Two-electron density-matrix bounds for OCCHO with C1–O1 at 2 Å, (9e, 8o)

The model geometry is planar Cs, with these bond lengths in Å: C1–O1 1.15; C1–C2 1.40; C2–O2 1.26; C2–H 1.09. Angles: O1–C1–C2 180°, O2–C2–C1 119°, H–C2–C1 116°. From there C1–O1 is set to 2 Å, the pieces moving rigidly. H is the Coulomb Hamiltonian of 9 electrons in the 8 natural orbitals of a ²A″ CASSCF/cc-pVDZ solution, with 10 inner orbitals (10 a′) kept full. This finite model is defined by its integrals in double precision, and its lower bounds say nothing about the continuum.

Orbitals (Cs labels; main atomic weights):
1 (a″): O1 2pπ
2 (a″): π(C1–C2, C2–O2); O2 2p 48%, C2 2p 42%
3 (a′): σ(C1–O1); O1 2p 49%, C1 2p 27%
4 (a′): in-plane π(C1–O1); O1 2p 64%, C1 2p 35%
5 (a″): nonbonding π; C1 2p 71%, O2 2p 25%
6 (a′): in-plane π*(C1–O1); C1 2p 61%, O1 2p 36%
7 (a′): σ*(C1–O1); O1 2p 50%, C1 2p 23%
8 (a″): π*(C1–C2, C2–O2); C2 2p 55%, O2 2p 26%

The determinant Φ with occupations |22221000⟩ and unpaired spins up lies at −225.5561 hartree. E is H's lowest doublet eigenvalue, in millihartree (mEh) from there, and −E will be called the correlation energy. How closely does each positivity condition bound E, and what does it forbid?

Energy bounds are rounded outwards (lower ones down, upper ones up). The gaps and percentages that follow come from the printed numbers, and are rounded down where marked ≥.

⟨H⟩ is linear in the one- and two-electron density matrices (the moments), so its minimum under conditions that every state obeys is a lower bound, here certified in interval arithmetic. The minimizing moments are called the optimum. With annihilators a, occupations n = a†a and their total N, ⟨B†B⟩ ≥ 0 for any linear combination B of monomials aa (D), a†a† (Q) or a†a (G). For aaa (T1) or a†aa (T2), the three-electron terms cancel in ⟨B†B + BB†⟩ ≥ 0. With S_z = S = 1/2, the sum rules are ⟨X(N↑ − 5)⟩ = ⟨X(N↓ − 4)⟩ = ⟨XS₊⟩ = 0 for X = 1 or a†a. They fix 10 ↑↑, 20 ↑↓ and 6 ↓↓ electron pairs, and 3, 12 and 6 hole pairs. The 1,524 distinct moments fill blocks of these sizes.
operators | A′ | A″
D, Q, ΔS_z = 0 | 32 | 32
D, Q, ΔS_z = ±1 | 12 | 16
G, ΔS_z = 0 | 64 | 64
G, ΔS_z = ±1 | 32 | 32
T1, ΔS_z = ±1/2 | 112 | 112
T1, ΔS_z = ±3/2 | 28 | 28
T2, ΔS_z = ±1/2 | 368 | 368
T2, ΔS_z = ±3/2 | 112 | 112

H couples Φ by V = 213 mEh to a function with occupations |22201200⟩ that lies Δ = 275 above it, so those two alone reach about Δ/2 − √(V² + Δ²/4) = −116. Full CI (1,176 ²A″ functions) gives a state Ψ with the leading weights |22221000⟩ 0.512, |22201200⟩ 0.113, |22211100⟩ 0.084, |22111110⟩ 0.077, |22021020⟩ 0.040, |22121010⟩ 0.031 and occupations 1.987, 1.899, 1.680, 1.460, 1.012, 0.538, 0.326, 0.098. With such a weight, Φ may lie well above the Hartree–Fock determinant, which would make relative gaps look smaller. Another doublet lies only about 15 mEh higher, so an optimum may resemble a mixture of states more than Ψ. Ψ proves E ≤ −306.99 and is numerically exact, so a lower bound's gap to that is its own slack. Among cheaper upper bounds, CISD (140 functions) gives −237, CISDT (492 functions) gives −266 and CISDTQ (919 functions) gives −301.2, with excitations counted by orbital occupations.

In the ladder, Pauli caps each spin orbital at one electron. An eigenvalue is the least value of a condition's mean square over B with coefficients of norm 1, and the last column has those below −10⁻⁵ of the next two conditions, at each optimum.
conditions | E ≥ | gap | gap over −E | seconds | eigenvalues
D | −6562 | 6255.01 | 2038% | 1.4 | Q −3.5, G −16
D+Pauli | −5750 | 5443.01 | 1773% | 1.6 | Q −1.0, G −6.7
DQ | −1881 | 1574.01 | 513% | 1.7 | G −2.4, T1 −0.50
DG | −383.7 | 76.71 | 25% | 1.8 | Q −0.27, T1 −0.26
DQG | −333.0 | 26.01 | 8.5% | 2.1 | T1 −0.048, T2 −0.066
DQG+T1 | −320.71 | 13.72 | 4.5% | 3.6 | T2 −0.028
DQG+T2 | −310.24 | 3.25 | 1.1% | 24 | T1 −0.0031
DQG+T1+T2 | −310.08 | 3.09 | 1.0% | 23 | –

D alone lets orbital 2 [π(C1–C2, C2–O2)] hold 4.30 electrons, and Pauli closes 13% of the D gap.

The D+Pauli optimum violates Q, for example on orbital 2 [π(C1–C2, C2–O2)]. For B = a†₂↑a†₂↓, B†B = (1−n₂↑)(1−n₂↓) = 1 − n₂↑ − n₂↓ + n₂↑n₂↓ has the mean 0.030 in Ψ, but −1.000 in that optimum. In all, Q closes 71% of the D+Pauli gap. Imposing this inequality alone gives E ≥ −5377, or 9.6% of the gain from Q.

The DQ optimum violates G, for example on orbitals 2 [π(C1–C2, C2–O2)] and 7 [σ*(C1–O1)]. For B = a†₂↓a₇↓, B†B = (1−n₂↓)n₇↓ = n₇↓ − n₂↓n₇↓ has the mean 0.010 in Ψ, but −0.863 in that optimum. In all, G closes 98% of the DQ gap. Imposing this inequality alone gains next to nothing. All of G on these 2 orbitals gives E ≥ −1877, or 0.3% of the gain from G.

The DG optimum violates Q, for example on orbital 1 [O1 2pπ]. For B = a†₁↑a†₁↓, B†B = (1−n₁↑)(1−n₁↓) = 1 − n₁↑ − n₁↓ + n₁↑n₁↓ has the mean 0.002 in Ψ, but −0.101 in that optimum. In all, Q closes 66% of the DG gap. Imposing this inequality alone gives E ≥ −376.3, or 15% of the gain from Q.

The DQG optimum violates T1, for example on orbitals 3 [σ(C1–O1)], 4 [in-plane π(C1–O1)], 6 [in-plane π*(C1–O1)] and 7 [σ*(C1–O1)]. Take B₁ = a₇↓a₇↑a₄↓ and B₂ = a₇↓a₆↑a₃↓ (braces are anticommutators).
rounded mean of | Ψ | DQG
{B₁†, B₁} = n₄↓n₇↑n₇↓ + (1−n₄↓)(1−n₇↑)(1−n₇↓) = 1 − n₄↓ − n₇↑ − n₇↓ + n₄↓n₇↑ + n₄↓n₇↓ + n₇↑n₇↓ | 0.245 | 0.240
{B₂†, B₂} = n₃↓n₆↑n₇↓ + (1−n₃↓)(1−n₆↑)(1−n₇↓) | 0.066 | 0.011
{B₁†, B₂} = [n₇↓ + (1−n₇↓)]a†₄↓a†₇↑a₆↑a₃↓ = a†₄↓a†₇↑a₆↑a₃↓ | 0.117 | 0.087
In the last column the cross term's size exceeds the Cauchy–Schwarz limit √(0.240×0.011) = 0.051. For B = B₁ − 2B₂, ⟨B†B + BB†⟩ = 0.240 + 4×0.011 − 4×0.087 = −0.064, against 0.041 in Ψ. In all, T1 closes 47% of the DQG gap. Imposing this 2×2 block alone gives E ≥ −332.8, or 1.6% of the gain from T1. All of T1 on these 4 orbitals gives E ≥ −330.5, or 20% of that gain.

The DQG optimum violates T2, for example on orbitals 3 [σ(C1–O1)], 4 [in-plane π(C1–O1)], 6 [in-plane π*(C1–O1)] and 7 [σ*(C1–O1)]. Take B₁ = a†₃↑a₇↑a₄↓ and B₂ = a†₃↑a₆↑a₃↓.
rounded mean of | Ψ | DQG
{B₁†, B₁} = (1−n₃↑)n₄↓n₇↑ + n₃↑(1−n₄↓)(1−n₇↑) = n₃↑ − n₃↑n₄↓ − n₃↑n₇↑ + n₄↓n₇↑ | 0.262 | 0.235
{B₂†, B₂} = (1−n₃↑)n₃↓n₆↑ + n₃↑(1−n₃↓)(1−n₆↑) | 0.070 | 0.012
{B₁†, B₂} = [(1−n₃↑) + n₃↑]a†₄↓a†₇↑a₆↑a₃↓ = a†₄↓a†₇↑a₆↑a₃↓ | 0.117 | 0.087
In the last column the cross term's size exceeds the Cauchy–Schwarz limit √(0.235×0.012) = 0.053. For B = B₁ − 2B₂, ⟨B†B + BB†⟩ = 0.235 + 4×0.012 − 4×0.087 = −0.065, against 0.074 in Ψ. In all, T2 closes 88% of the DQG gap. Imposing this 2×2 block alone gives E ≥ −332.8, or 0.9% of the gain from T2. All of T2 on these 4 orbitals gives E ≥ −329.2, or 17% of that gain.

The DQG+T1 optimum violates T2, for example on orbitals 3 [σ(C1–O1)], 4 [in-plane π(C1–O1)], 5 [nonbonding π], 6 [in-plane π*(C1–O1)] and 7 [σ*(C1–O1)]. Take B₁ = a†₅↓a₅↑a₃↑, B₂ = a†₆↓a₆↑a₃↑, B₃ = a†₄↓a₇↑a₄↑ and B₄ = a†₃↓a₇↑a₃↑, with {B₁†, B₃} = {B₂†, B₃} = 0.
rounded mean of | Ψ | DQG+T1
{B₁†, B₁} = n₃↑n₅↑(1−n₅↓) + (1−n₃↑)(1−n₅↑)n₅↓ = n₅↓ + n₃↑n₅↑ − n₃↑n₅↓ − n₅↑n₅↓ | 0.752 | 0.735
{B₂†, B₂} = n₃↑n₆↑(1−n₆↓) + (1−n₃↑)(1−n₆↑)n₆↓ | 0.122 | 0.156
{B₃†, B₃} = n₄↑(1−n₄↓)n₇↑ + (1−n₄↑)n₄↓(1−n₇↑) | 0.072 | 0.098
{B₄†, B₄} = n₃↑(1−n₃↓)n₇↑ + (1−n₃↑)n₃↓(1−n₇↑) | 0.076 | 0.041
{B₁†, B₂} = [n₃↑ + (1−n₃↑)]a†₅↑a†₆↓a₆↑a₅↓ = a†₅↑a†₆↓a₆↑a₅↓ | −0.019 | −0.023
{B₁†, B₄} = −[n₃↑ + (1−n₃↑)]a†₃↓a†₅↑a₇↑a₅↓ = −a†₃↓a†₅↑a₇↑a₅↓ | 0.150 | 0.131
{B₂†, B₄} = −[n₃↑ + (1−n₃↑)]a†₃↓a†₆↑a₇↑a₆↓ = −a†₃↓a†₆↑a₇↑a₆↓ | 0.026 | 0.029
{B₃†, B₄} = [n₇↑ + (1−n₇↑)]a†₃↓a†₄↑a₄↓a₃↑ = a†₃↓a†₄↑a₄↓a₃↑ | −0.040 | −0.043
For B = B₁ + B₂ − 2B₃ − 5B₄, the last column gives ⟨B†B + BB†⟩ = 0.735 + 0.156 + 4×0.098 + 25×0.041 − 2×0.023 − 10×0.131 − 10×0.029 − 20×0.043 = −0.198, against 0.464 in Ψ. In all, T2 closes 77% of the DQG+T1 gap. Imposing this 4×4 block alone gives E ≥ −320.64, or 0.7% of the gain from T2. All of T2 on these 5 orbitals gives E ≥ −319.65, or 10% of that gain.

The optima's moments, here and above, are uncertified. In this selection, n with no arrow counts both spins, and S is an orbital's spin.
rounded mean of | Ψ | DQG+T1+T2 | DQG+T1 | DQG | DQ
n₁ | 1.987 | 1.953 | 1.868 | 1.797 | 1.006
n₂ | 1.899 | 1.897 | 1.890 | 1.887 | 1.397
n₃ | 1.680 | 1.683 | 1.729 | 1.732 | 1.429
n₄ | 1.460 | 1.483 | 1.519 | 1.570 | 1.032
n₅ | 1.012 | 1.004 | 0.986 | 0.991 | 1.059
n₆ | 0.538 | 0.534 | 0.532 | 0.553 | 1.013
n₇ | 0.326 | 0.346 | 0.373 | 0.361 | 1.068
n₈ | 0.098 | 0.100 | 0.103 | 0.110 | 0.996
a†₆↑a†₆↓a₄↓a₄↑ | −0.313 | −0.297 | −0.267 | −0.226 | −0.034
a†₇↑a†₇↓a₃↓a₃↑ | −0.252 | −0.249 | −0.244 | −0.245 | −0.001
a†₈↑a†₈↓a₂↓a₂↑ | −0.149 | −0.149 | −0.154 | −0.172 | 0.000
S₄·S₅ | −0.069 | −0.063 | −0.042 | −0.031 | −0.457
S₆·S₇ | −0.061 | −0.061 | −0.058 | −0.053 | −0.001

So −310.08 ≤ E ≤ −306.99. CISD provably holds at least 237/333.0 ≥ 71.1% of the correlation energy by DQG, and 237/310.08 ≥ 76.4% by DQG+T1+T2.